Entropy of a three-state model with exclusions up to second neighbours on the square lattice

Each site of the infinite square lattice is in one of the states a, b, c. Nearest neighbours may not form the pair cc, and diagonal neighbours must form one of the pairs ab, bc, in either order. All allowed configurations have weight 1. Bound κ = lim Z^(1/N), where Z sums these weights on a rectangle of N sites with free boundaries. The entropy per site is ln κ.

Bounds are rounded outwards (lower ones down, upper ones up), and the gaps between them come from the printed numbers.

Let λₙ and μₙ be the growth factors of Z per row on an open strip and on a cylinder, with rows of n sites. Building Z column by column instead uses a matrix S that is symmetric, because the weights are mirror symmetric. Rayleigh's principle for S, with half of a strip as trial vector, gives κ^(n−m) ≥ λₙ/λₘ for odd m < n, and tr Sⁿ gives κⁿ ≤ μₙ for even n (Calkin–Wilf).

Each growth factor is the top eigenvalue of a transfer matrix T. Rows equivalent under spatial symmetry form one class, as do those joined by a slash, which continue alike. Entry (i, j) sums the weights of all rows of class j that can follow one of class i. Rows that are forbidden, or that nothing can follow, are left out.

Strip of 1, on a, b, c: T = [1 1 1; 1 1 1; 1 1 0] has the characteristic factor x² − 2x − 2, so λ₁ = 1 + √3 ≈ 2.7321.
Strip of 2, on aa/ac, ab, bb, bc: T = [0 0 1 0; 0 1 0 1; 3 0 0 0; 0 1 0 0] has the characteristic factor x² − 3, so λ₂ = √3 ≈ 1.7321. Closing it changes nothing, so μ₂ = λ₂.
Strip of 3, on aaa/aac/aca/cac, aba, abc, bab, bbb, bcb, cbc: T = [0 0 0 0 1 0 0; 0 1 2 0 0 0 1; 0 1 1 0 0 0 0; 0 0 0 1 0 1 0; 5 0 0 0 0 0 0; 0 0 0 1 0 0 0; 0 1 0 0 0 0 0] has the characteristic factor x² − 3x + 1, so λ₃ = (3 + √5)/2 ≈ 2.6180.
Cylinder of 3, on aaa, aac, bbb: T = [0 0 1; 0 0 1; 1 3 0], so μ₃ = 2.
Strip of 4, on aaaa/aaac/aaca/acac/caac, abab, abcb, babc, bbbb, bcbc: T = [0 0 0 0 1 0; 0 1 1 1 0 1; 0 1 0 1 0 0; 0 1 1 0 0 0; 8 0 0 0 0 0; 0 1 0 0 0 0] has the characteristic factor x² − 8, so λ₄ = 2√2 ≈ 2.8284.
Cylinder of 4, on aaaa/aaac/acac, abab, abcb, bbbb, bcbc: T = [0 0 0 1 0; 0 1 2 0 1; 0 1 1 0 0; 7 0 0 0 0; 0 1 0 0 0] has the characteristic factor x² − 7, so μ₄ = √7 ≈ 2.6458.

Each eigenvalue lies between a Rayleigh quotient and the largest ratio (Tv)ᵢ/vᵢ of a positive vector (Collatz–Wielandt), and what follows uses those enclosures unrounded, or the exact values. The table takes the best m, and gives the least gap so far in ln κ over the entropy, Δ ≈ 0.241 per site.
n | m | κ ≥ | κ ≤ | gap/Δ | time
2 | 1 | 0.6339 | 1.3161 | 303% | <0.01 s
3 | 1 | 0.9789 | – | 123% | <0.01 s
4 | 3 | 1.0803 | 1.2754 | 69% | <0.01 s
5 | 3 | 1.2720 | – | 1.1% | <0.01 s
6 | 3 | 1.20516 | 1.27235 | 0.11% | <0.01 s
7 | 5 | 1.27201 | – | 0.11% | <0.01 s
8 | 3 | 1.231519 | 1.272056 | 0.015% | 0.04 s
9 | 7 | 1.272019 | – | 0.012% | 0.03 s
10 | 3 | 1.2429624 | 1.2720239 | 0.0016% | 0.6 s
11 | 9 | 1.2720196 | – | 0.0014% | 0.6 s
12 | 3 | 1.24936224 | 1.27202017 | 0.00019% | 7 s

Parity matters here: λ₃/λ₂ = 1.512 exceeds κ and μ₃^(1/3) = 1.260 is below κ. The trial vector may also weight the states a, b, c along each side of the strip: (0, 1, 0) lifts √(λ₃/λ₁) from 0.97891110 to 1.27201964.

Altogether 1.27201964 ≤ κ ≤ 1.27202017, so 0.24060590 ≤ ln κ ≤ 0.24060633. With activities exp(∓0.002) for state a, μ₁₂ gives κ ≤ 1.27110018 and κ ≤ 1.27294105. By convexity, with κ ≥ 1.27201964, its share ρ of the sites obeys 0.36154 ≤ ρ ≤ 0.36206.